A donor off centre in a square quantum well in a magnetic field

An electron between hard walls at z = 0 and 0.75 has H = ½(p + A)² − 1/r, with r measured from z = 9/32 on the axis, and A = (−y, x), in effective atomic units. In the continuum, enclose E, the lowest level with L_z = −1, measured from (8/9)π² + 1.

Bounds are rounded outwards (lower ones down, upper ones up), with the costs Δ rounded down, and θ and the lowest K up. Percentages come from the printed bounds, and the one after “at most” is rounded up.

With ρ the distance in the plane, 1/r ≤ 1/ρ, and dropping the diamagnetic term gives the two-dimensional level n = 3/2, E ≥ −2/9 − 2, the last term being B(L_z − 1)/2.

Subband n is sin(nπz/0.75). The next six subbands, 2, 3, 4, 5, 6 and 7, cost 3, 8, 15, 24, 35 and 48 times (8/9)π² more than the lowest, or at least Δ = 26.3, 70.1, 131, 210, 307 and 421. Hydrogen's ground state and the diamagnetic inequality give ⟨1/r⟩ ≤ √(2⟨K⟩) for the whole kinetic energy K. The ratio of that bound to K's excess over the threshold falls as K grows. So in the higher subbands it is greatest at their lowest K, about 36.1, where it's √72.2/26.3 ≤ θ = 0.33. So 0.67Δ is left after the attraction. Let V(ρ) be the elements of 1/r from the lowest subband, with V₁ the diagonal one. Keeping that subband alone, the planar well of depth V₁ bounds E from above. Completing a square with each higher subband's remaining cost gives the deeper well W = V₁ + ΣV²/(0.67Δ), which bounds it from below. The table shows three of the V. Its W sums five, unrounded, and charges the rest of the variance to the sixth Δ.
ρ | 1/ρ | V₁ | V to 2 | V to 3 | V to 4 | variance of 1/r | W | 2.14/ρ − 1.648 + 0.5ρ²
0.03 | 33.3 | 11.6 | 5.0 | −3.0 | −4.7 | 75 | 13.6 | 69.7
0.05 | 20.0 | 9.39 | 3.4 | −2.2 | −2.8 | 28 | 10.3 | 41.2
0.08 | 12.5 | 7.43 | 2.2 | −1.5 | −1.5 | 9.6 | 7.78 | 25.1
0.1 | 10.0 | 6.55 | 1.7 | −1.1 | −1.0 | 5.3 | 6.76 | 19.8
0.2 | 5.00 | 4.12 | 0.60 | −0.44 | −0.19 | 0.59 | 4.15 | 9.07
0.4 | 2.50 | 2.33 | 0.14 | −0.11 | −0.013 | 0.031 | 2.34 | 3.78
0.6 | 1.67 | 1.61 | 0.049 | −0.040 | −5.3e-4 | 0.0040 | 1.61 | 2.10
1 | 1.00 | 0.987 | 0.012 | −0.0098 | 5.1e-4 | 2.4e-4 | 0.987 | 0.992
2 | 0.500 | 0.498 | 0.0016 | −0.0013 | 1.1e-4 | 4.2e-6 | 0.498 | 1.42
3 | 0.333 | 0.333 | 4.7e-4 | −3.9e-4 | 3.5e-5 | 3.8e-7 | 0.333 | 3.57
The last column is proved to exceed W, so E ≥ −2 + 1.648 − 2.14²/(2·1.5²) ≥ −1.370. The mean squared separation along z is 0.5625·(19/192 − 0.5/π²) ≈ 0.0272, so far out V₁ ≈ 1/ρ − 0.0136/ρ³.

Fine staircases put V₁'s level between −0.932166 and −0.931886, so E ≤ −0.931886. All the V² add up to the variance of 1/r in the lowest subband, so W's sum can stop after a few terms, with the remainder charged to the next Δ:
terms | next Δ | lower | gap/binding | seconds
0 | 26.3 | −0.932615 | 0.078% | 0.4
1 | 70.1 | −0.932496 | 0.065% | 0.4
2 | 131 | −0.932486 | 0.064% | 0.4
3 | 210 | −0.932486 | 0.064% | 0.4
5 | 421 | −0.932485 | 0.064% | 0.4
So one subband misses at most 0.065% of the binding energy, which is taken at the upper bound. The staircases' own error is 47% of the last gap.

The one-subband state has ⟨ρ⟩ ≈ 1.18 and ⟨V₁⟩ ≈ 1.00, and ⟨V²⟩/Δ is 0.0044/26.3 ≈ 1.7e-4 for 2, 0.0024/70.1 ≈ 3.4e-5 for 3, 7.6e-4/131 ≈ 5.8e-6 for 4, 3.6e-5/210 ≈ 1.7e-7 for 5 and 7.4e-5/307 ≈ 2.4e-7 for 6 (uncertified).

Scaling the whole geometry, with each E measured from its own subband:
width | θ | lower | upper | gap/binding
0.225 | 0.096 | −0.956953 | −0.956663 | 0.030%
0.45 | 0.2 | −0.948293 | −0.947965 | 0.035%
0.6 | 0.26 | −0.940808 | −0.940393 | 0.044%
0.75 | 0.33 | −0.932485 | −0.931886 | 0.064%
0.9 | 0.4 | −0.923676 | −0.922735 | 0.10%